A particle in a wavy disc with the harmonics 1, 3 and 4

A hard wall follows (ρ cos t, ρ sin t), with ρ = 1 + 0.15 cos t + 0.05 cos 3t − 0.1 cos 4t. Bound the lowest eigenvalue λ of the continuum −∇² inside.

Bounds, including those on the sums u and v, are rounded outwards (lower ones down, upper ones up). Percentages come from the printed bounds.

The area is 1.0175π, so Faber–Krahn gives λ ≥ 5.683. In polar coordinates, these two sums solve −∇²ψ = k²ψ exactly, for k = 2.4 and 2.49:

u = J₀(2.4r) + 0.39 J₁(2.4r) cos θ + 0.01 J₂(2.4r) cos 2θ + 0.43 J₃(2.4r) cos 3θ − 2.2 J₄(2.4r) cos 4θ + 1.8 J₅(2.4r) cos 5θ − 3.8 J₆(2.4r) cos 6θ + 43 J₇(2.4r) cos 7θ − 210 J₈(2.4r) cos 8θ
v = J₀(2.49r) + 0.47 J₁(2.49r) cos θ − 0.03 J₂(2.49r) cos 2θ + 0.54 J₃(2.49r) cos 3θ − 2.1 J₄(2.49r) cos 4θ + 1.4 J₅(2.49r) cos 5θ − 2.7 J₆(2.49r) cos 6θ + 32 J₇(2.49r) cos 7θ − 150 J₈(2.49r) cos 8θ

Along the part of the wall that symmetry doesn't repeat, with each term rounded to three decimals and left out if that gives zero:

t | r | u on the wall | v on the wall
0° | 1.100 | −0.115 + 0.179 + 0.005 + 0.104 − 0.194 + 0.045 − 0.022 + 0.048 − 0.039 = 0.011 | −0.159 + 0.202 − 0.014 + 0.141 − 0.209 + 0.041 − 0.019 + 0.045 − 0.037 = −0.009
15° | 1.130 | −0.148 + 0.165 + 0.004 + 0.078 − 0.106 + 0.013 − 0.015 + 0.024 = 0.015 | −0.191 + 0.184 − 0.012 + 0.105 − 0.114 + 0.012 − 0.014 + 0.023 = −0.007
30° | 1.180 | −0.198 + 0.135 + 0.002 + 0.122 − 0.052 + 0.032 − 0.065 + 0.034 = 0.010 | −0.238 + 0.147 − 0.007 + 0.130 − 0.048 + 0.028 − 0.062 + 0.032 = −0.018
45° | 1.171 | −0.189 + 0.112 − 0.083 + 0.237 − 0.041 + 0.051 − 0.063 = 0.024 | −0.230 + 0.123 − 0.112 + 0.254 − 0.038 + 0.048 − 0.060 = −0.015
60° | 1.075 | −0.087 + 0.093 − 0.002 − 0.100 + 0.090 + 0.020 − 0.019 + 0.021 + 0.017 = 0.033 | −0.132 + 0.105 + 0.007 − 0.135 + 0.097 + 0.018 − 0.017 + 0.019 + 0.016 = −0.022
75° | 0.953 | 0.062 + 0.055 − 0.004 − 0.054 − 0.060 + 0.023 − 0.018 + 0.007 = 0.011 | 0.016 + 0.064 + 0.011 − 0.074 − 0.065 + 0.021 − 0.017 + 0.006 = −0.038
90° | 0.900 | 0.133 − 0.004 − 0.098 + 0.007 − 0.008 = 0.030 | 0.088 + 0.012 − 0.107 + 0.006 − 0.008 = −0.009
105° | 0.947 | 0.071 − 0.055 − 0.004 + 0.053 − 0.059 − 0.022 + 0.017 + 0.006 = 0.007 | 0.025 − 0.064 + 0.011 + 0.073 − 0.063 − 0.020 + 0.016 + 0.006 = −0.016
120° | 1.025 | −0.028 − 0.099 − 0.002 + 0.090 + 0.077 − 0.016 − 0.015 − 0.015 + 0.012 = 0.004 | −0.074 − 0.114 + 0.007 + 0.122 + 0.083 − 0.015 − 0.013 − 0.014 + 0.011 = −0.007
135° | 1.029 | −0.034 − 0.139 + 0.064 + 0.156 + 0.024 − 0.022 − 0.024 = 0.025 | −0.079 − 0.160 + 0.087 + 0.168 + 0.022 − 0.021 − 0.023 = −0.006
150° | 0.920 | 0.106 − 0.187 + 0.002 + 0.053 + 0.017 + 0.008 + 0.013 + 0.005 = 0.017 | 0.060 − 0.220 − 0.006 + 0.058 + 0.016 + 0.007 + 0.012 + 0.005 = −0.068
165° | 0.770 | 0.312 − 0.219 + 0.003 − 0.032 − 0.028 − 0.002 + 0.001 + 0.001 = 0.036 | 0.272 − 0.264 − 0.009 − 0.044 − 0.031 − 0.002 + 0.001 + 0.001 = −0.076
180° | 0.700 | 0.410 − 0.225 + 0.003 − 0.035 − 0.040 − 0.006 − 0.002 − 0.002 − 0.001 = 0.102 | 0.373 − 0.273 − 0.009 − 0.049 − 0.043 − 0.005 − 0.001 − 0.002 − 0.001 = −0.010

A fine grid with a bound on the second derivative proves u ≥ 0.0024 and v ≤ −0.0034 on the whole wall. As v(0) = 1, a nodal domain of v lies inside, so λ ≤ 2.49² = 6.2001. If u were negative somewhere inside, that nodal domain would have the level 2.4², and so by Faber–Krahn an area of at least 1.004π. For r ≤ 0.15, |Jₘ(x)| ≤ (x/2)ᵐ/m! gives u ≥ J₀(0.36) − 0.071 > 0. The remaining area 0.995π is too small. So u is positive, and by Barta λ ≥ 2.4² = 5.76. Linear programs for the coefficients, which must leave a margin for the gaps in the grid, give:

highest order | lower | upper | gap/upper | time
0 | 4.1 | 11.9 | 66% | 0.2 s
1 | 4.70 | 7.31 | 36% | 0.4 s
2 | 4.70 | 7.07 | 34% | 0.4 s
4 | 5.62 | 6.30 | 11% | 0.6 s
7 | 5.72 | 6.23 | 8.2% | 0.8 s
11 | 5.87 | 6.07 | 3.3% | 1.0 s
17 | 5.934 | 6.011 | 1.3% | 1.7 s

The best lower bound, 5.934, beats Faber–Krahn by 4.4%.